Raising a lower bound with dressed operators: one C–S π bond and three lone pairs of the molecule NC1NC1=S

The molecule C₂H₄N₂S (SMILES NC1NC1=S, with its heavy atoms numbered from the left). Bond lengths in Å: C4–S 1.60. We keep 8 electrons in 7 localized RHF/6-31G orbitals, and freeze the other 38. Filled in the mean field: 1 = s(S), 2 = sp(N3), 3 = π(C4–S), 4 = p(S). Empty: 5 = π*(C4–S), 6 = outer p(S), 7 = outer s(S). Outer orbitals lie beyond the valence shells.

Let a_p and b_p remove an up and a down electron from orbital p, and E_pq = a_p†a_q + b_p†b_q. Then H = Σ h_pq E_pq + ½ Σ (pq|rs) (E_pq E_rs − δ_qr E_ps) is defined by these rounded integrals, with h_pq = h_qp and (pq|rs) = (qp|rs) = (rs|pq). Any others are set to zero. That can drop small repulsion integrals, apart from their mean field, which we add to h. With that and the rounding, this H is only a model of the active space. Energies are in millihartree.
h11 = −3153, h22 = −2378, h33 = −2725, h44 = −2751, h55 = −2335, h66 = −1763, h77 = −1846, h12 = −1, h13 = −2, h14 = −11, h16 = 5, h17 = 366, h23 = −26, h24 = 4, h25 = −93, h26 = 6, h27 = 4, h35 = 153, h46 = 420, h47 = −26, h56 = 3, h57 = 2, h67 = −24
(11|11) = 555, (11|22) = 171, (11|33) = 396, (11|44) = 453, (11|55) = 312, (11|66) = 367, (11|77) = 406, (22|22) = 655, (22|33) = 229, (22|44) = 192, (22|55) = 348, (22|66) = 180, (22|77) = 160, (33|33) = 406, (33|44) = 375, (33|55) = 376, (33|66) = 312, (33|77) = 315, (44|44) = 456, (44|55) = 313, (44|66) = 366, (44|77) = 350, (55|55) = 464, (55|66) = 269, (55|77) = 260, (66|66) = 323, (66|77) = 306, (77|77) = 337
(13|13) = 60, (14|14) = 87, (15|15) = 34, (16|16) = 26, (17|17) = 63, (23|23) = 10, (25|25) = 63, (34|34) = 19, (35|35) = 101, (36|36) = 6, (37|37) = 16, (45|45) = 8, (46|46) = 62, (47|47) = 21, (57|57) = 6, (67|67) = 51
(11|16) = −5, (11|17) = −115, (11|23) = −20, (11|25) = 41, (11|35) = −100, (11|46) = −105, (11|47) = 5, (22|14) = 6, (22|17) = −6, (22|25) = −120, (22|26) = −6, (22|27) = −4, (22|35) = 72, (22|46) = −10, (22|47) = 6, (22|67) = 9, (33|17) = −52, (33|25) = 47, (33|35) = −20, (33|46) = −67, (44|17) = −68, (44|23) = −10, (44|25) = 36, (44|35) = −59, (44|46) = −92, (44|47) = 4, (55|17) = −32, (55|23) = 26, (55|25) = 37, (55|35) = 77, (55|46) = −45, (66|14) = 5, (66|17) = −46, (66|23) = −7, (66|25) = 27, (66|35) = −42, (66|46) = −54, (66|47) = 4, (66|67) = 4, (77|14) = −5, (77|17) = −57, (77|23) = −12, (77|25) = 30, (77|35) = −61, (77|46) = −50, (77|67) = −4
(12|13) = −10, (12|15) = 8, (13|15) = −44, (14|16) = −34, (14|67) = 54, (16|47) = 14, (16|67) = −12, (17|23) = 6, (17|25) = −7, (17|35) = 29, (17|46) = 46, (23|25) = 12, (23|35) = 28, (23|46) = 5, (25|35) = 6, (25|46) = −10, (34|45) = −11, (34|56) = 4, (35|46) = 26, (37|57) = −9, (47|67) = 14

E₀ is the lowest energy of this finite-basis H for 8 electrons with total spin 0. ⟨H⟩ is linear in the moments γ_pq = ⟨E_pq⟩ and Γ(pq|rs) = ⟨E_pq E_rs⟩ − δ_qr γ_ps, the spin-free one- and two-electron reduced density matrices (RDMs). As H is real, we can take the state to be real, with γ_pq = γ_qp and Γ(pq|rs) = Γ(rs|pq) = Γ(qp|sr). Minimizing ⟨H⟩ over all values of the moments that meet a chosen set of necessary conditions is a semidefinite program, and gives a lower bound (the variational 2-RDM method, or bootstrap).

Our operators are the excitations E_pq, the triplet excitations M_pq = √6 b_p†a_q, the singlet pairs S_pq = b_q a_p + b_p a_q, the triplet pairs T_pq = √6 a_q a_p, the hole pairs S† and T†, and c_p = √2 a_p and c†. The square roots only clear fractions. Averaging a state over all directions of its spin leaves γ and Γ unchanged, so we always do so, for trial states too. Then γ and Γ determine the averages of our operators' products. Normal ordering gives
⟨E_pq†E_rs⟩ = δ_pr γ_qs + Γ(qp|rs)
⟨M_pq†M_rs⟩ = 3δ_pr γ_qs − Γ(qp|rs) − 2Γ(qs|rp)
⟨S_pq†S_rs⟩ = Γ(pr|qs) + Γ(ps|qr)
⟨T_pq†T_rs⟩ = Γ(pr|qs) − Γ(ps|qr)
For holes, add 2δ_pq w_rs + 2δ_rs w_pq − δ_ps w_rq − δ_rq w_ps to each Γ(pq|rs), where w = δ − γ.

The N-representability conditions that we impose are:
- Sum rules, two for the number of electrons and one for the total spin: Σ γ_pp = 8, Σ_r Γ(pq|rr) = 7γ_pq and Σ_r Γ(pr|rq) = −2γ_pq.
- Box bounds: 0 ≤ γ_pp ≤ 2, 0 ≤ Γ(pp|qq) ≤ 4, and any other γ is within ±1 and Γ within ±2.
- ⟨A†A⟩ ≥ 0 for each single operator A above.
- The square O†O has ⟨O†O⟩ ≥ 0 for every real combination O of the operators in a chosen basis, so that their moment matrix ⟨A†B⟩ is positive semidefinite. It has a block for each type of operator, and the constant 1 counts as type E. Complete blocks give the P (S, T), Q (S†, T†) and G (E, M) conditions.

This H is small enough to diagonalize, so we do that first. To make a trial state, we take the main kets of the exact lowest state, and optimize and round their amplitudes. This trial state, which we don't normalize, gives an upper bound. In its kets, pq creates the singlet pair a_p†b_q† + a_q†b_p†, and pp creates a_p†b_p†.
ψ = 500|11 22 33 44⟩ − 71|11 22 44 55⟩ − 24|11 33 44 55⟩ − 21|11 22 33 66⟩ − 16|22 33 44 77⟩ + 15|11 22 35 44⟩ − 9|11 22 35 46⟩ − 9|17 22 35 44⟩ − 9|22 33 44 55⟩ − 8|11 22 33 77⟩ − 8|17 22 33 46⟩ − 6|22 33 44 66⟩ − 5|11 22 44 77⟩ + 5|11 25 33 46⟩ + 5|14 22 33 67⟩ + 3|11 22 33 46⟩ + 3|11 22 46 55⟩ + 3|11 22 55 66⟩ + 3|11 25 33 44⟩ + 3|22 44 55 77⟩ − 2|11 33 46 55⟩ + 2|17 22 44 55⟩ + 2|17 22 46 55⟩ + 2|17 25 33 44⟩
Its energy is U ≈ −13061.533, and its correlation energy, counted from its first ket, is 32. The orbitals hold 1.99, 1.99, 1.96, 1.99, 0.05, 0.01 and 0.01 electrons. By the gap we mean U minus the lower bound, and by a gain or loss a rise or fall of the lower bound. We also solve with complete blocks beforehand, and use that bound and E₀ to judge our progress and decide when to stop.

We start with the operators that act only within orbitals {1, 7}, {2}, {3, 5} or {4, 6}:
Complete blocks: c, c†
Block E: 1, E11, E17, E22, E33, E35, E44, E46, E53, E55, E64, E66, E71, E77
Block M: M11, M17, M22, M33, M35, M44, M46, M53, M55, M64, M66, M71, M77
Block S: S11, S17, S22, S33, S35, S44, S46, S55, S66, S77
Block S†: S11†, S17†, S22†, S33†, S35†, S44†, S46†, S55†, S66†, S77†
Block T: T17, T35, T46
Block T†: T17†, T35†, T46†
The bound is then −15080.

The solver's cost grows with the size of the moment matrix, so here we add dressed operators: fixed combinations of up to 5 terms, each of which takes only one row. To find candidates, we take the matrix that each block would have if it were complete, as 1 − θ times its value at the minimizer plus θ times its value in ψ. We search it for small submatrices with a negative eigenvalue, and round the lowest eigenvectors of the most promising. There are three ways to use each: imposing only its own square, adding it to the basis as one operator, so that it can mix with the others in its block, and adding each of its terms separately. Each way includes the one before. At each step we try each candidate as one operator, and keep the one that gains most. Afterwards we compare the three ways for the winner and a random sample of the others. Choices are made before rounding, and ties or very near ties are broken arbitrarily. Gains, losses and computed bounds follow from the rounded gaps, so a very small gain or loss shows as zero. Moments, matrix entries, weights and other diagnostics are each rounded from unrounded values, so they can disagree in the last digits, or show as zero when small. Numbers are computed in floating point unless they are called proved. Proved bounds are rounded outwards, and the windows between them come from the printed numbers, as do percentages. By the minimizer we mean the optimal moments, taken near their analytic centre if they aren't unique.

The dual solution is a certificate: it writes ⟨H⟩ as the bound plus nonnegative terms, such as weighted squares. A term's slack is its value in ψ, so the slacks add up to the gap and show where the bound, or ψ, falls short. In a tight certificate, an operator's square can therefore have a large weight only if the operator nearly annihilates ψ. A certificate's split into squares isn't unique, so squares that we quote in different places can come from different splits.

Step 1. The gap is 2018. We try 21 candidates, and show 6.
The off-diagonal moments that lower the minimizer's energy most, relative to ψ, are Γ(22|25) = 2 (0.01 in ψ; coefficient −240 in ⟨H⟩, counting every term with this moment), Γ(25|33) = −2 (0.02 in ψ; coefficient 94 in ⟨H⟩) and Γ(11|25) = −2 (0.02 in ψ; coefficient 82 in ⟨H⟩).
The minimizer has Γ(23|33) = −2 (0.00 in ψ; coefficient 0 in ⟨H⟩), γ22 = 1.89, γ23 = 0.03, γ33 = 1.94, Γ(22|33) = 3.70, Γ(23|23) = 0.05, Γ(23|32) = −1.82 and Γ(33|33) = 1.93. For O = M33 − 0.7 M23 − 0.7 M32,
⟨O†O⟩ = [3γ33 − 3Γ(33|33)] + 0.49[3γ33 − 2Γ(22|33) − Γ(23|32)] + 0.49[3γ22 − 2Γ(22|33) − Γ(23|32)] + 4.2Γ(23|33) − 1.4[3γ23 − 3Γ(23|33)] − 2.94Γ(23|23) = 0.03 + 0.12 + 0.04 − 8.40 − 8.53 − 0.15 = −16.89, against less than 0.1 in ψ.
θ | O | ⟨O†O⟩ | in ψ | gain from its square | as one operator | as separate terms
0 | M23 + M32 − 0.8 M22 − 0.8 M33 − 0.8 M55 | −58 | 0.1 | 102 | 357 | 362
0 | M33 − 0.7 M23 − 0.7 M32 | −17 | <0.1 | 28 | 357 | 362
0 | M22 + M25 | −14 | <0.1 | 708 | 1046 | 1046
0 | S25 − 0.6 S22 | −3.4 | 1.5 | 415 | 646 | 646
0 | S22† − S25† | −10 | <0.1 | 710 | 910 | 910
0 | T45 + 0.6 T26 + 0.6 T57 − 0.4 T24 | −6.5 | 1.1 | 0 | 0 | 15
We keep M22 + M25. Since M25 puts an electron into the nearly full sp(N3), it nearly annihilates ψ, and its square averages to only 0.014 there.

Step 2. The gap is 972. We try 20 candidates, and show 6.
Slack in each block or other part of the certificate, leaving out any that rounds to zero: box bounds 946, single operators 1, E 5, M 7, S 1, S† 4, c 2, c† 6.
Off the diagonal, the energy is lowered most by Γ(11|25) = −2 (0.02 in ψ; coefficient 82 in ⟨H⟩), Γ(25|44) = −2 (0.02 in ψ; coefficient 72 in ⟨H⟩) and Γ(23|53) = −2 (0.00 in ψ; coefficient 56 in ⟨H⟩).
The minimizer has Γ(23|53) = −2 (0.00 in ψ; coefficient 56 in ⟨H⟩), γ22 = 1.91, γ33 = 1.91, γ55 = 0.18, Γ(22|55) = 0.19, Γ(25|52) = −0.09 and Γ(33|33) = 1.88. For O = S25† + S33†,
⟨O†O⟩ = [2 − γ22 − γ55 + Γ(22|55) + Γ(25|52)] + [4 − 4γ33 + 2Γ(33|33)] + 4Γ(23|53) = 0.01 + 0.12 − 8.00 = −7.87, against 0.09 in ψ.
θ | O | ⟨O†O⟩ | in ψ | gain from its square | as one operator | as separate terms
0 | E17 + E46 + 0.8 E23 − 0.8 E25 + 0.8 E32 | −19 | 0.1 | 126 | 332 | 587
0 | M22 − 0.7 M23 + 0.7 M27 | −18 | <0.1 | 22 | 32 | 310
0 | M11 + M16 | −13 | <0.1 | 21 | 31 | 31
0 | S66 + S67 | −8.0 | 0.01 | 16 | 32 | 32
0.7 | S11† − S16† | −8.4 | 0.01 | 21 | 21 | 21
0 | S25† + S33† | −7.9 | 0.09 | 111 | 189 | 189
We keep E17 + E46 + 0.8 E23 − 0.8 E25 + 0.8 E32. Since E32 puts an electron into the nearly full π(C4–S), it nearly annihilates ψ, and its square averages to only 0.044 there.

Step 3. The gap is 640. We try 19 candidates, and show 5.
Terms with most slack, taking at most one from each block: 38(2 + Γ(25|33)) has 77; 20(2 − Γ(12|31)) has 40.
Off the diagonal, the energy is lowered most by Γ(25|33) = −2 (0.02 in ψ; coefficient 94 in ⟨H⟩), Γ(25|44) = −2 (0.02 in ψ; coefficient 72 in ⟨H⟩), Γ(22|25) = 0.49 (0.01 in ψ; coefficient −240 in ⟨H⟩) and Γ(23|53) = −1.95 (0.00 in ψ; coefficient 56 in ⟨H⟩).
The minimizer has Γ(22|26) = 2 (0.00 in ψ; coefficient −12 in ⟨H⟩) and Γ(22|27) = 2 (0.00 in ψ; coefficient −8 in ⟨H⟩). For A = S22†, B = S26† and C = S27†,
⟨A†A⟩ = 4 − 4γ22 + 2Γ(22|22) = 0.04
⟨A†B⟩ = −2γ26 + 2Γ(22|26) = 4.27, ⟨B†B⟩ = 2 − γ22 − γ66 + Γ(22|66) + Γ(26|62) = 0.18
⟨A†C⟩ = −2γ27 + 2Γ(22|27) = 4.28, ⟨B†C⟩ = −γ67 + Γ(22|67) + Γ(26|72) = −2.03, ⟨C†C⟩ = 2 − γ22 − γ77 + Γ(22|77) + Γ(27|72) = 0.19
So O = A − 0.8B − 0.8C has ⟨O†O⟩ = −16, against less than 0.1 in ψ.
θ | O | ⟨O†O⟩ | in ψ | gain from its square | as one operator | as separate terms
0 | E25 − 0.8 E11 − 0.8 E17 + 0.8 E44 + 0.8 E52 | −16 | 1.1 | 22 | 247 | 256
0 | E13 − 0.7 E12 − 0.6 E21 | −5.3 | 0.01 | 76 | 76 | 82
0.7 | E25 − 0.9 E47 − 0.8 E11 + 0.8 E33 − 0.7 E66 | −16 | 0.1 | 33 | 74 | 311
0 | S22† − 0.8 S26† − 0.8 S27† | −16 | <0.1 | 33 | 34 | 42
0 | T27 − 0.9 T57 + 0.7 T15 − 0.5 T12 | −12 | 1.5 | 54 | 54 | 57
We keep E25 − 0.8 E11 − 0.8 E17 + 0.8 E44 + 0.8 E52. To see why E44 and E11 go together, note that E44|11 22 33 44⟩ = E11|11 22 33 44⟩. So this ket of ψ is annihilated by E44 − E11. Its square averages to 0.017 in ψ, against 4.0 for E44 alone.

Step 4. The gap is 393. We try 18 candidates, and show 4.
Slack by part: box bounds 364, single operators 2, E 11, M 4, S 1, S† 4, c 3, c† 4.
Off the diagonal, the energy is lowered most by Γ(12|31) = 2 (0.00 in ψ; coefficient −20 in ⟨H⟩), Γ(12|13) = 2 (0.00 in ψ; coefficient −20 in ⟨H⟩) and Γ(22|67) = −2 (0.00 in ψ; coefficient 18 in ⟨H⟩).
The minimizer has Γ(66|67) = −2 (0.00 in ψ; coefficient 8 in ⟨H⟩), γ66 = 0.02, γ67 = 0.02, γ77 = 0.02, Γ(66|66) = 0.02, Γ(66|77) = 0.02, Γ(67|67) = 0.01 and Γ(67|76) = −0.02. For O = M66 − 0.7 M67 − 0.7 M76,
⟨O†O⟩ = [3γ66 − 3Γ(66|66)] + 0.49[3γ77 − 2Γ(66|77) − Γ(67|76)] + 0.49[3γ66 − 2Γ(66|77) − Γ(67|76)] − 1.4[3γ67 − 3Γ(66|67)] + 4.2Γ(66|67) − 2.94Γ(67|67) = 0.00 + 0.02 + 0.02 − 8.48 − 8.40 − 0.03 = −16.87, against less than 0.1 in ψ.
θ | O | ⟨O†O⟩ | in ψ | gain from its square | as one operator | as separate terms
0 | E66 − E77 + 0.8 E14 + 0.8 E41 + 0.8 E76 | −19 | <0.1 | 60 | 97 | 137
0.7 | E77 − 0.7 E14 − 0.7 E76 | −5.6 | 0.01 | 32 | 117 | 137
0 | M66 − 0.7 M67 − 0.7 M76 | −17 | <0.1 | 16 | 32 | 33
0 | S11† − S23† | −7.9 | 0.01 | 40 | 43 | 43
We keep E77 − 0.7 E14 − 0.7 E76.

Step 5. The gap is 276.3. We try 18 candidates, and show 5.
Off the diagonal, the energy is lowered most by Γ(12|31) = 2 (0.00 in ψ; coefficient −20 in ⟨H⟩), Γ(12|13) = 2 (0.00 in ψ; coefficient −20 in ⟨H⟩), Γ(22|67) = −2 (0.00 in ψ; coefficient 18 in ⟨H⟩) and Γ(12|15) = −2 (0.00 in ψ; coefficient 16 in ⟨H⟩).
The minimizer has Γ(11|16) = 2 (0.00 in ψ; coefficient −10 in ⟨H⟩), γ11 = 1.98, γ16 = −0.14, γ66 = 0.02, Γ(11|11) = 1.98, Γ(11|66) = 0.03 and Γ(16|61) = −0.02. For O = M11 + M16,
⟨O†O⟩ = [3γ11 − 3Γ(11|11)] + [3γ66 − 2Γ(11|66) − Γ(16|61)] + 2[3γ16 − 3Γ(11|16)] = 0.00 + 0.02 − 12.84 = −12.82, against less than 0.1 in ψ.
θ | O | ⟨O†O⟩ | in ψ | gain from its square | as one operator | as separate terms
0 | E13 − 0.7 E12 − 0.7 E21 | −5.7 | 0.01 | 80.8 | 80.8 | 81.3
0 | E66 − E77 + 0.8 E14 + 0.8 E41 − 0.8 E67 | −19 | <0.1 | 8.0 | 19.9 | 21.2
0 | M11 + M16 | −13 | <0.1 | 20.8 | 22.8 | 22.8
0 | S22† − 0.8 S26† − 0.8 S27† | −16 | <0.1 | 33.0 | 33.1 | 41.1
0.7 | T34† − 0.9 T37† | −4.1 | 0.11 | 0.1 | 0.1 | 0.1
We keep E13 − 0.7 E12 − 0.7 E21.

Step 6. The gap is 195.5. We try 17 candidates, and show 6.
Terms with most slack: 16(2 + Γ(12|15)) has 32; 12(2 − Γ(22|26)) has 24; 10(2 − Γ(11|16)) has 20.
Off the diagonal, the energy is lowered most by Γ(22|67) = −2 (0.00 in ψ; coefficient 18 in ⟨H⟩), Γ(12|15) = −2 (0.00 in ψ; coefficient 16 in ⟨H⟩) and Γ(22|26) = 2 (0.00 in ψ; coefficient −12 in ⟨H⟩).
The minimizer has Γ(22|26) = 2 (0.00 in ψ; coefficient −12 in ⟨H⟩) and Γ(22|27) = 2 (0.00 in ψ; coefficient −8 in ⟨H⟩). For A = S22†, B = S26† and C = S27†,
⟨A†A⟩ = 4 − 4γ22 + 2Γ(22|22) = 0.03
⟨A†B⟩ = −2γ26 + 2Γ(22|26) = 4.21, ⟨B†B⟩ = 2 − γ22 − γ66 + Γ(22|66) + Γ(26|62) = 0.08
⟨A†C⟩ = −2γ27 + 2Γ(22|27) = 4.23, ⟨B†C⟩ = −γ67 + Γ(22|67) + Γ(26|72) = −2.01, ⟨C†C⟩ = 2 − γ22 − γ77 + Γ(22|77) + Γ(27|72) = 0.06
So O = A − 0.8B − 0.8C has ⟨O†O⟩ = −16, against less than 0.1 in ψ.
θ | O | ⟨O†O⟩ | in ψ | gain from its square | as one operator | as separate terms
0 | E66 − E77 + 0.8 E14 + 0.8 E41 − 0.8 E67 | −19 | <0.1 | 8.0 | 19.9 | 21.3
0 | M77 + 0.7 M47 − 0.7 M76 | −17 | <0.1 | 8.1 | 10.3 | 40.3
0 | S11† − S16† | −8.5 | 0.01 | 20.8 | 20.8 | 20.8
0 | S22† − 0.8 S26† − 0.8 S27† | −16 | <0.1 | 33.1 | 33.1 | 41.1
0 | S11† + S25† | −8.0 | 0.01 | 31.9 | 40.4 | 40.4
0 | T34† − T37† | −4.6 | 0.13 | 0.1 | 0.1 | 0.1
We keep S11† + S25†.

Step 7. The gap is 155.1. We try 17 candidates, and show 5.
The minimizer has Γ(67|77) = −2 (0.00 in ψ; coefficient −8 in ⟨H⟩), γ66 = 0.01, γ67 = 0.00, γ77 = 0.01, Γ(66|77) = 0.01, Γ(67|67) = 0.01, Γ(67|76) = 0.00 and Γ(77|77) = 0.01. For O = M77 − 0.7 M67 − 0.7 M76,
⟨O†O⟩ = [3γ77 − 3Γ(77|77)] + 0.49[3γ77 − 2Γ(66|77) − Γ(67|76)] + 0.49[3γ66 − 2Γ(66|77) − Γ(67|76)] + 4.2Γ(67|77) − 1.4[3γ67 − 3Γ(67|77)] − 2.94Γ(67|67) = 0.00 + 0.00 + 0.00 − 8.40 − 8.40 − 0.03 = −16.83, against less than 0.1 in ψ.
θ | O | ⟨O†O⟩ | in ψ | gain from its square | as one operator | as separate terms
0 | M77 − 0.7 M67 − 0.7 M76 | −17 | <0.1 | 4.0 | 8.0 | 8.3
0 | M22 + M26 | −12 | <0.1 | 24.5 | 24.6 | 24.6
0 | S22† − 0.8 S26† − 0.8 S27† | −16 | <0.1 | 32.9 | 33.0 | 41.0
0 | T16 + T46 | −4.3 | 0.02 | 0.0 | 0.0 | 0.0
0 | T27† + 0.9 T24† + 0.7 T26† + 0.6 T12† | −7.7 | 0.02 | 0.0 | 0.0 | 0.0
We keep S22† − 0.8 S26† − 0.8 S27†.

Step 8. The gap is 122.1. We try 16 candidates, and show 6.
Slack by part: box bounds 108, E 6, M 2, S 1, S† 2, c 1, c† 2.
Terms with most slack: 10(2 − Γ(11|16)) has 20; 8.0(2 − Γ(33|47)) has 16.
Off the diagonal, the energy is lowered most by Γ(22|67) = −2.00 (0.00 in ψ; coefficient 18 in ⟨H⟩), Γ(22|26) = 2 (0.00 in ψ; coefficient −12 in ⟨H⟩), Γ(22|47) = −2 (0.00 in ψ; coefficient 12 in ⟨H⟩) and Γ(11|16) = 2 (0.00 in ψ; coefficient −10 in ⟨H⟩).
The minimizer has Γ(11|16) = 2 (0.00 in ψ; coefficient −10 in ⟨H⟩). For A = M11 and B = M16,
⟨A†A⟩ = 3γ11 − 3Γ(11|11) = 0.01
⟨A†B⟩ = 3γ16 − 3Γ(11|16) = −6.48, ⟨B†B⟩ = 3γ66 − 2Γ(11|66) − Γ(16|61) = 0.00
So O = A + B has ⟨O†O⟩ = −13, against less than 0.1 in ψ.
θ | O | ⟨O†O⟩ | in ψ | gain from its square | as one operator | as separate terms
0 | E76 − 0.7 E66 + 0.7 E77 | −5.6 | 0.02 | 7.9 | 18.6 | 18.6
0 | E47 − 0.7 E55 − 0.7 E77 | −5.5 | 0.05 | 31.4 | 60.4 | 60.4
0 | M11 + M16 | −13 | <0.1 | 21.2 | 23.2 | 23.2
0 | M22 + 0.8 M26 − 0.8 M27 | −22 | <0.1 | 9.0 | 12.9 | 13.9
0 | S22† − 0.7 S26† + 0.7 S27† | −11 | <0.1 | 8.0 | 8.0 | 8.0
0 | T26† + T27† | −7.9 | 0.03 | 11.9 | 11.9 | 11.9
We keep E47 − 0.7 E55 − 0.7 E77.

Step 9. The gap is 61.7. We try 12 candidates, and show 5.
Slack by part: box bounds 48, E 7, M 2, S 1, S† 2, c 1, c† 1.
Off the diagonal, the energy is lowered most by Γ(22|67) = −2.00 (0.00 in ψ; coefficient 18 in ⟨H⟩), Γ(22|26) = 2 (0.00 in ψ; coefficient −12 in ⟨H⟩) and Γ(11|16) = 2 (0.00 in ψ; coefficient −10 in ⟨H⟩).
The minimizer has Γ(67|77) = −2 (0.00 in ψ; coefficient −8 in ⟨H⟩), Γ(66|67) = 2.00 (0.00 in ψ; coefficient 8 in ⟨H⟩), γ66 = 0.01, γ67 = 0.00, γ77 = 0.01, Γ(66|66) = 0.01, Γ(66|77) = 0.01, Γ(67|76) = 0.00 and Γ(77|77) = 0.01. For O = E67 − 0.7 E66 + 0.7 E77,
⟨O†O⟩ = [γ77 + Γ(67|76)] + 0.49[γ66 + Γ(66|66)] + 0.49[γ77 + Γ(77|77)] − 1.4[γ67 + Γ(66|67)] + 1.4Γ(67|77) − 0.98Γ(66|77) = 0.01 + 0.01 + 0.01 − 2.80 − 2.80 − 0.01 = −5.58, against 0.01 in ψ.
θ | O | ⟨O†O⟩ | in ψ | gain from its square | as one operator | as separate terms
0 | E67 − 0.7 E66 + 0.7 E77 | −5.6 | 0.01 | 8.0 | 18.7 | 18.7
0 | E26 − E27 | −4.0 | <0.01 | 12.0 | 20.0 | 20.0
0 | M11 + M16 | −13 | <0.1 | 21.2 | 23.2 | 23.2
0 | S67 − 0.7 S66 + 0.7 S77 | −11 | <0.1 | 8.0 | 8.0 | 8.0
0 | S22† − 0.7 S26† + 0.7 S27† | −11 | <0.1 | 8.0 | 8.0 | 8.0
We keep M11 + M16.

Step 10. The gap is 38.5. We try 16 candidates, and show 6.
Slack by part: box bounds 26.0, single operators 0.2, E 6.3, M 1.6, S 0.9, S† 2.1, T† 0.1, c 0.3, c† 1.0.
Terms with most slack: 6.0(2 − Γ(26|72)) has 12; 2.3(2 − Γ(22|26)) has 5; 2.0(2 + Γ(67|77)) has 4.0.
Off the diagonal, the energy is lowered most by Γ(22|67) = −1.99 (0.00 in ψ; coefficient 18 in ⟨H⟩), Γ(22|26) = 2 (0.00 in ψ; coefficient −12 in ⟨H⟩) and Γ(14|77) = 1.99 (0.00 in ψ; coefficient −10 in ⟨H⟩).
The minimizer has Γ(26|72) = 2 (0.00 in ψ; coefficient 0 in ⟨H⟩) and Γ(22|26) = 2 (0.00 in ψ; coefficient −12 in ⟨H⟩). For A = E26, B = E27 and C = E22,
⟨A†A⟩ = γ66 + Γ(26|62) = 0.01
⟨A†B⟩ = γ67 + Γ(26|72) = 2.01, ⟨B†B⟩ = γ77 + Γ(27|72) = 0.00
⟨A†C⟩ = γ26 + Γ(22|26) = 1.96, ⟨B†C⟩ = γ27 + Γ(22|27) = −1.97, ⟨C†C⟩ = γ22 + Γ(22|22) = 3.97
So O = A − B − 0.6C has ⟨O†O⟩ = −7.3, against 1.4 in ψ.
θ | O | ⟨O†O⟩ | in ψ | gain from its square | as one operator | as separate terms
0 | E26 − E27 | −4.0 | <0.01 | 12.0 | 20.1 | 20.1
0 | E26 − E27 − 0.9 E22 − 0.7 E76 + 0.6 E44 | −16 | 0.4 | 1.2 | 11.0 | 26.1
0 | E26 − E27 − 0.6 E22 | −7.3 | 1.4 | 12.1 | 20.1 | 20.1
0.7 | E67 + E76 + E77 + 0.7 E22 − 0.7 E44 | −16 | <0.1 | 4.0 | 16.8 | 16.9
0 | M22 + M26 | −12 | <0.1 | 8.1 | 8.1 | 8.1
0 | M22 + 0.6 M26 − 0.6 M27 + 0.4 M62 − 0.4 M72 | −24 | 1.9 | 6.2 | 7.9 | 14.1
We keep E26 − E27.

Step 11. The gap is 18.38. We try 11 candidates, and show 5.
The minimizer has Γ(16|64) = 2 (0.00 in ψ; coefficient 0 in ⟨H⟩), γ66 = 0.01, Γ(16|61) = −0.01 and Γ(46|64) = 0.00. For O = E16 − E46,
⟨O†O⟩ = [γ66 + Γ(16|61)] + [γ66 + Γ(46|64)] − 2Γ(16|64) = 0.00 + 0.01 − 4.00 = −3.99, against 0.01 in ψ.
θ | O | ⟨O†O⟩ | in ψ | gain from its square | as one operator | as separate terms
0 | E16 − E46 | −4.0 | 0.01 | 2.00 | 2.05 | 2.05
0 | M76 − M77 | −12 | <0.1 | 4.02 | 6.03 | 6.03
0 | S67 + S77 | −8.0 | 0.01 | 3.99 | 6.00 | 6.00
0 | S17† − S47† | −4.0 | 0.01 | 3.98 | 3.98 | 3.98
0 | T16† + T46† | −5.9 | 0.02 | 1.97 | 1.97 | 1.97
We keep M76 − M77.

If a square averages to −v at the minimizer, forcing it up to zero should raise the bound by about kv²/2, where k is its stiffness. A new operator often gains more than that, since it allows other squares too. One extra solve gives the stiffness of every square: 1/k = gᵀ(∇²Φ)⁻¹g, where g is the gradient of that average with respect to the independent moments, and Φ = −μ Σ log det is the interior-point solver's barrier, summed over the blocks and scalar inequalities, at the central path's point with μ = gap/200. These estimates can be a poor guide, so we leave them out at steps where box bounds account for much of the gap, and out of a step's table if that has an estimate far above the gap.

Step 12. The gap is 12.35. We try 22 candidates, and show 5.
Slack by part: single operators 0.2, E 6.3, M 1.6, S 0.9, S† 2.1, T† 0.1, c 0.2, c† 1.0.
Terms with most slack: the square of E33 + 0.84 E55 + 0.74 E22 − 4.56 + … with weight 37 has 2.5; the square of S11† + 0.61 S22† + 0.2 S44† − 0.16 S46† + … with weight 87 has 1.4; the square of c2† + 0.48 c3† + 0.04 c1† + 0.04 c5† + … with weight 62 has 0.9.
Off the diagonal, the energy is lowered most by Γ(22|25) = 0.06 (0.01 in ψ; coefficient −240 in ⟨H⟩), γ25 = 0.06 (0.01 in ψ; coefficient −186 in ⟨H⟩) and γ46 = 0.001 (0.008 in ψ; coefficient 840 in ⟨H⟩).
The minimizer has Γ(25|64) = −0.13 (0.00 in ψ; coefficient −20 in ⟨H⟩) and Γ(24|65) = 0.07 (0.00 in ψ; coefficient 0 in ⟨H⟩). For A = T26, B = T45, C = T36 and D = T56,
⟨A†A⟩ = Γ(22|66) − Γ(26|62) = 0.02
⟨A†B⟩ = Γ(24|65) − Γ(25|64) = 0.19, ⟨B†B⟩ = Γ(44|55) − Γ(45|54) = 0.19
⟨A†C⟩ = Γ(23|66) − Γ(26|63) = 0.07, ⟨B†C⟩ = Γ(34|65) − Γ(35|64) = −0.04, ⟨C†C⟩ = Γ(33|66) − Γ(36|63) = 0.01
⟨A†D⟩ = Γ(25|66) − Γ(26|65) = 0.09, ⟨B†D⟩ = Γ(45|56) − Γ(46|55) = 0.01, ⟨C†D⟩ = Γ(35|66) − Γ(36|65) = 0.00, ⟨D†D⟩ = Γ(55|66) − Γ(56|65) = 0.02
So O = A − 0.6B − 0.5C − 0.5D has ⟨O†O⟩ = −0.31, against 0.060 in ψ.
θ | O | ⟨O†O⟩ | in ψ | k | kv²/2 | gain from its square | as one operator | as separate terms
0 | E17 + E25 | −0.25 | 0.008 | 21 | 0.66 | 0.59 | 4.69 | 4.69
0 | S27 + 0.6 S15 + 0.6 S55 | −0.18 | 0.054 | 0.0069 | <0.01 | 0.00 | 0.38 | 0.48
0 | S15† + S27† | −0.14 | 0.007 | 70 | 0.69 | 0.63 | 0.63 | 0.63
0 | T26 − 0.6 T45 − 0.5 T36 − 0.5 T56 | −0.31 | 0.060 | 0.043 | <0.01 | 0.00 | 0.00 | 0.64
0 | T15† − T27† | −0.39 | 0.021 | 9.2 | 0.70 | 0.63 | 0.63 | 0.64
We keep E17 + E25.

Step 13. The gap is 7.66. We try 24 candidates, and show 6.
Slack by part: single operators 0.1, E 2.7, M 1.8, S 0.9, S† 1.9, c 0.2, c† 0.1.
Terms with most slack: the square of S11† + 0.53 S22† + 0.2 S44† − 0.19 S35† + … with weight 97 has 1.2; the square of E17 + 0.56 E46 + 0.38 E22 − 0.55 + … with weight 201 has 0.7; the square of M46 + 0.58 M17 + 0.37 M11 − 0.2 M77 + … with weight 65 has 0.7.
The minimizer has Γ(22|23) = 0.030 (0.001 in ψ; coefficient 0 in ⟨H⟩), γ22 = 1.989, γ23 = 0.011, γ33 = 1.951, Γ(22|22) = 1.987, Γ(22|33) = 3.881 and Γ(23|32) = −1.940. For O = S23† − 0.8 S22†,
⟨O†O⟩ = [2 − γ22 − γ33 + Γ(22|33) + Γ(23|32)] + 0.64[4 − 4γ22 + 2Γ(22|22)] − 1.6[2Γ(22|23) − 2γ23] = 0.001 + 0.012 − 0.061 = −0.048, against 0.0058 in ψ.
θ | O | ⟨O†O⟩ | in ψ | k | kv²/2 | gain from its square | as one operator | as separate terms
0.7 | E25 + 0.6 E56 + 0.6 E57 + 0.1 E52 | −0.10 | 0.011 | 0.35 | <0.01 | 0.00 | 0.00 | 0.03
0 | S55 + 0.7 S26 + 0.7 S27 + 0.1 S33 | −0.22 | 0.024 | 1.2 | 0.03 | 0.03 | 0.08 | 0.11
0.7 | S55 + 0.7 S26 + 0.7 S27 + 0.1 S22 + 0.1 S33 | −0.24 | 0.028 | 1.2 | 0.03 | 0.03 | 0.08 | 0.11
0 | S67 + 0.1 S14 | −0.022 | 0.0083 | 2500 | 0.61 | 0.57 | 0.64 | 0.72
0 | S23† − 0.8 S22† | −0.048 | 0.0058 | 210 | 0.24 | 0.17 | 0.76 | 0.76
0 | T25† + T35† | −0.085 | 0.0006 | 53 | 0.19 | 1.09 | 1.09 | 1.09
We keep T25† + T35†.

Step 14. The gap is 6.57. We try 25 candidates, and show 4.
The minimizer has Γ(25|65) = −0.038 (0.00 in ψ; coefficient 0 in ⟨H⟩), γ55 = 0.055, γ66 = 0.012, Γ(22|55) = 0.10, Γ(25|52) = −0.05, Γ(55|66) = 0.01 and Γ(56|65) = −0.01. For O = M25 − M56,
⟨O†O⟩ = [3γ55 − 2Γ(22|55) − Γ(25|52)] + [3γ66 − 2Γ(55|66) − Γ(56|65)] + 6Γ(25|65) = 0.02 + 0.03 − 0.23 = −0.18, against 0.033 in ψ.
θ | O | ⟨O†O⟩ | in ψ | k | kv²/2 | gain from its square | as one operator | as separate terms
0 | M25 − M56 | −0.18 | 0.033 | 0.00091 | <0.01 | 0.00 | 0.00 | 0.00
0 | S14† + 0.1 S67† | −0.024 | 0.0083 | 3200 | 0.92 | 0.70 | 0.70 | 0.82
0.7 | S23† − 0.9 S22† + 0.4 S33† | −0.066 | 0.0012 | 97 | 0.21 | 0.12 | 0.28 | 0.28
0.7 | T14† − T46† + 0.6 T45† − 0.2 T47† | −0.16 | 0.012 | 0.0034 | <0.01 | 0.00 | 0.00 | 0.00
We keep S14† + 0.1 S67†.

Step 15. The gap is 5.87. We try 25 candidates, and show 6.
The minimizer has Γ(22|23) = 0.017 (0.001 in ψ; coefficient 0 in ⟨H⟩) and Γ(23|33) = −0.015 (0.001 in ψ; coefficient 0 in ⟨H⟩). For A = S23†, B = S22† and C = S33†,
⟨A†A⟩ = 2 − γ22 − γ33 + Γ(22|33) + Γ(23|32) = 0
⟨A†B⟩ = −2γ23 + 2Γ(22|23) = 0.028, ⟨B†B⟩ = 4 − 4γ22 + 2Γ(22|22) = 0.01
⟨A†C⟩ = −2γ23 + 2Γ(23|33) = −0.037, ⟨B†C⟩ = 2Γ(23|23) = 0.03, ⟨C†C⟩ = 4 − 4γ33 + 2Γ(33|33) = 0.09
So O = A − 0.8B + 0.5C has ⟨O†O⟩ = −0.077, against 0.0047 in ψ.
θ | O | ⟨O†O⟩ | in ψ | k | kv²/2 | gain from its square | as one operator | as separate terms
0.7 | E25 + 0.7 E56 + 0.7 E57 | −0.077 | 0.011 | 0.26 | <0.01 | 0.00 | 0.00 | 0.02
0 | M25 − 0.6 M56 − 0.6 M57 − 0.1 M52 | −0.21 | 0.029 | 0.037 | <0.01 | 0.00 | 0.00 | 0.14
0.7 | S55 + 0.7 S27 + 0.6 S26 + 0.1 S33 + 0.05 S22 | −0.15 | 0.015 | 0.16 | <0.01 | 0.00 | 0.00 | 0.08
0 | S23† − 0.8 S22† | −0.036 | 0.0058 | 370 | 0.24 | 0.12 | 0.30 | 0.30
0.7 | S23† − 0.9 S22† + 0.4 S33† | −0.077 | 0.0012 | 130 | 0.39 | 0.18 | 0.30 | 0.30
0 | S23† − 0.8 S22† + 0.5 S33† | −0.077 | 0.0047 | 120 | 0.36 | 0.18 | 0.30 | 0.30
We keep S23† − 0.8 S22†.

Step 16. The gap is 5.57. We try 25 candidates, and show 5.
Terms with most slack: the square of E17 + 0.81 E46 + 0.58 E22 − 1.25 + … with weight 137 has 0.6; the square of S11† + 0.24 S22† + 0.22 S44† − 0.19 S35† + … with weight 129 has 0.6.
Off the diagonal, the energy is lowered most by Γ(22|25) = 0.024 (0.012 in ψ; coefficient −240 in ⟨H⟩), Γ(17|44) = 0.013 (−0.006 in ψ; coefficient −136 in ⟨H⟩) and Γ(11|17) = 0.007 (−0.003 in ψ; coefficient −230 in ⟨H⟩).
θ | O | ⟨O†O⟩ | in ψ | k | kv²/2 | gain from its square | as one operator | as separate terms
0 | M25 − 0.6 M56 − 0.6 M57 − 0.1 M52 | −0.23 | 0.029 | 0.035 | <0.01 | 0.00 | 0.00 | 0.11
0.7 | M25 − 0.6 M57 − 0.5 M56 − 0.05 M52 | −0.22 | 0.011 | 0.035 | <0.01 | 0.00 | 0.00 | 0.11
0 | M11 + 0.8 M23 | −0.036 | 0.020 | 210 | 0.14 | 0.16 | 0.29 | 0.29
0 | S13† − 0.7 S12† − 0.6 S34† + 0.4 S23† | −0.066 | 0.0013 | 0.0036 | <0.01 | 0.00 | 0.00 | 0.25
0 | S13† − 0.9 S12† | −0.044 | 0.0011 | 340 | 0.33 | 0.21 | 0.21 | 0.25
We keep M11 + 0.8 M23.

Step 17. The gap is 5.28. We try 26 candidates, and show 6.
θ | O | ⟨O†O⟩ | in ψ | k | kv²/2 | gain from its square | as one operator | as separate terms
0.7 | M25 − 0.6 M57 − 0.5 M56 − 0.05 M52 | −0.19 | 0.011 | 0.033 | <0.01 | 0.00 | 0.00 | 0.08
0.7 | M25 − 0.8 M57 − 0.05 M52 | −0.15 | 0.011 | 0.0011 | <0.01 | 0.00 | 0.00 | 0.06
0 | S55 + 0.7 S26 + 0.7 S27 + 0.1 S33 | −0.14 | 0.024 | 1.3 | 0.01 | 0.01 | 0.04 | 0.08
0.7 | S55 + 0.7 S27 + 0.6 S26 + 0.1 S33 + 0.05 S22 | −0.14 | 0.015 | 0.15 | <0.01 | 0.00 | 0.00 | 0.08
0 | S15† + 0.7 S35† − 0.6 S17† − 0.5 S11† − 0.5 S37† | −0.081 | 0.017 | 0.0014 | <0.01 | 0.00 | 0.00 | 0.00
0 | S47† − 0.8 S11† | −0.033 | 0.0092 | 0.83 | <0.01 | 0.00 | 0.16 | 0.16
We keep S47† − 0.8 S11†.

With 17 dressed operators, the bound is −13066.65 and the gap is 5.12. We stop here to keep the program small. The operators' squares alone would leave a gap of 919, and their separate terms (24 new operators) would leave 4.82.
For comparison, a greedy search with up to 17 plain operators picks these, with the gap after each: M25 → 972; E23 → 592; E25 → 391; E76 → 323; E14 → 255.8; E47 → 195.6; M32 → 147.4; S23† → 107.1; S25† → 72.2; S26† → 47.4; E16 → 25.86; M27 → 8.90; E52 → 6.73; E74 → 5.90; E32 → 5.12; M23 → 4.69; E61 → 4.38.

Completing every block, which gives all of P, Q and G, would leave a gap of 2.235. Adding the T1 and T2 conditions as well, ⟨O†O + OO†⟩ ≥ 0 for every cubic O, would leave 0.375.

The sum-of-squares certificate for the conditions that we chose, rounded to rational numbers and verified in exact arithmetic, proves E₀ ≥ −13066.66. These are some of its main squares:
weight | operator | slack
237 | E46 − 0.19 E11 − 0.17 E33 + 0.73 + … | 0.2
225 | E17 − 0.37 E25 + 0.23 E22 − 0.5 + … | 0.3
152 | E35 + 0.58 E22 + 0.56 E55 − 1.95 + … | 0.3
137 | S22† + 0.39 S23† − 0.29 S25† + 0.09 S35† + … | 0.1
46 | S55 + 0.44 S35 + 0.13 S33 + 0.06 S22 + … | 0.2
45 | E77 − 0.97 E14 − 0.97 E76 − 3.54 + … | 0.2
Note that S55|11 22 44 55⟩ = S33|11 22 33 44⟩. These kets have amplitudes −71 and 500 in ψ, so they cancel in S55 + 0.14 S33. Its square averages to 0.011 in ψ, against 0.089 for S55 alone.

With the trial state, we have proved −13066.66 ≤ E₀ ≤ −13061.53, a window of 5.13, or 16% of ψ's correlation energy. Our earlier diagonalization gave E₀ ≈ −13061.88, so the lower bound is off by 4.78 and the upper by 0.35.